Closed-form bounds for [30]annulene in the Hubbard model

The molecule is C₃₀H₃₀, with the SMILES C1=CC=CC=CC=CC=CC=CC=CC=CC=CC=CC=CC=CC=CC=CC=C1. Its 30 carbons, numbered in that order, have one π orbital each, and the 30 bonds are 1–2–…–30 and 1–30. The Hamiltonian is H = −t Σ hᵢⱼ + U Σ nᵢ↑nᵢ↓, where hᵢⱼ = Σσ (c†ᵢσ cⱼσ + h.c.) hops along a bond. Here t = 1 and U = 3, so energies are in units of t.

We bracket E₀, the lowest energy of this finite lattice model with 30 π electrons, from the bond graph and its spectrum. Working figures are rounded, while bounds come from interval arithmetic.

Bounds are rounded outwards (lower ones down, upper ones up), and working figures to the nearest. Gaps and percentages come from the printed bounds.

The graph is bipartite, with the 15 atoms 1, 3, 5, 7, 9, 11, 13, 15, 17, 19, 21, 23, 25, 27 and 29 on one sublattice and 15 on the other, so by Lieb's theorem the ground state has spin 0. Its adjacency matrix A has no zero eigenvalues, and the eigenvalues are ±x, where y = x² solves y¹⁵ − 30y¹⁴ + 405y¹³ − … − 4 = 0. So x = 2, 1.95630 (twice), 1.82709 (twice), 1.61803 (twice), 1.33826 (twice), 1 (twice), 0.61803 (twice) and 0.20906 (twice). Dropping the repulsion gives E₀ ≥ −2Σx ≥ −38.268.

At half filling the repulsion equals 1.5Σ(nᵢ − 1)². Give each atom all of its repulsion and half of each hop. Its d neighbours act as one orbital with hopping √d/2, so that star's lowest energy is 0.75 − √(0.5625 + d). With 30 of degree 2, E₀ ≥ −30×0.8508 = −25.5240.

Langer and Mattis's bound splits H − 22.5 by spin, into two copies of Tσ + 0.75Σsᵢ(nᵢσ − ½), where Tσ is one spin's hopping and sᵢ = 2nᵢ,−σ − 1 = ±1 is conserved. With s the diagonal matrix of those signs, each is at least −½tr√(A² + 0.5625 − 0.75(As + sA)). Changing sign on one sublattice reverses only the last term, so by concavity it can be dropped:
E₀ ≥ 22.5 − tr√(A² + 0.5625) ≈ 22.5 − 2(2.1360 + 2×2.0951 + 2×1.9750 + 2×1.7834 + 2×1.5341 + 2×1.2500 + 2×0.9718 + 2×0.7786) = −23.3240, and the certified bound is E₀ ≥ −23.325.

Counting closed walks avoids the eigenvalues. From tr A² = 60, Jensen's inequality gives E₀ ≥ 22.5 − 30√(2 + 0.5625) ≥ −25.524. The graph has 30 bonds, 30 two-bond paths and 30 three-bond paths, so tr A⁴ = 2×30 + 4×30 = 180 and tr A⁶ = 2×30 + 12×30 + 6×30 = 600. The Gauss rule with these moments of y = x² has nodes at the roots of y² − 4y + 2, 0.586 and 3.414, with weights 15.000 and 15.000. It can only overestimate √(y + 0.5625), whose fourth derivative is negative, so E₀ ≥ −23.487, which recovers 93% of the 2.199 that Jensen lost.

For upper bounds, let the two spins fill the negative levels of −A with opposite staggered potentials ±Δ. At Δ = 0.9, with ω = √(x² + Δ²), each eigenvalue ±x contributes −x²/ω to the hopping energy and Δ/ω to the total staggered moment.

x | eigenvalues | ω | x²/ω | Δ/ω
2.00000 | 2 | 2.19317 | 1.82384 | 0.41036
1.95630 | 4 | 2.15339 | 1.77725 | 0.41795
1.82709 | 4 | 2.03673 | 1.63903 | 0.44188
1.61803 | 4 | 1.85149 | 1.41401 | 0.48609
1.33826 | 4 | 1.61274 | 1.11050 | 0.55806
1.00000 | 4 | 1.34536 | 0.74330 | 0.66897
0.61803 | 4 | 1.09177 | 0.34985 | 0.82435
0.20906 | 4 | 0.92396 | 0.04730 | 0.97407

The hopping energy is −31.97264, and the moment per atom is m = 0.610207. Each atom's double occupancy is (1 − mᵢ²)/4, and uneven moments only lower the total, so this spin-density wave's repulsion is at most 22.5(1 − m²) ≈ 14.12207, and E₀ ≤ −17.850.

The free determinant Φ can also be mixed with Σ(nᵢ↑ − ½)(nᵢ↓ − ½)Φ. Φ's bond orders pᵢⱼ = (sign A)ᵢⱼ are 0.638 (1–2) up to symmetry. Before rounding, they have Σp⁴ = 5.04444 over all pairs and Σp³ = 7.78294 over bonds. By Wick's theorem the new state has norm² v = (30 + 2×5.04444)/16 = 2.50556, and lies (38.26708 + 2×7.78294)/(4v) = 5.37135 above Φ. This two-state mixture has about −15.76708 + 2.685675 − √(2.685675² + 9v), and gives E₀ ≤ −18.536.

A product of singlets puts the two-electron ground state on 1–30, 2–3, 4–5, 6–7, 8–9, 10–11, 12–13, 14–15, 16–17, 18–19, 20–21, 22–23, 24–25, 26–27 and 28–29 (1.5 − √6.25 = −1.0000 each). The other 15 bonds average to zero, so E₀ ≤ −15.000.

With the two-state mixture, −23.325 ≤ E₀ ≤ −18.536, a gap of 26% of that state's binding energy from separate atoms. The ground state is also a trial state at any other U′, with energy E₀ + (U′ − 3)D, where D = Σ⟨nᵢ↑nᵢ↓⟩. Langer and Mattis's bound is −34.820 at U′ = 0.5 and −12.366 at U′ = 8.5, so (−12.366 + 18.536)/5.5 ≤ D ≤ (−18.536 + 34.820)/2.5. The mean double occupancy D/30 therefore lies between 0.037 and 0.218.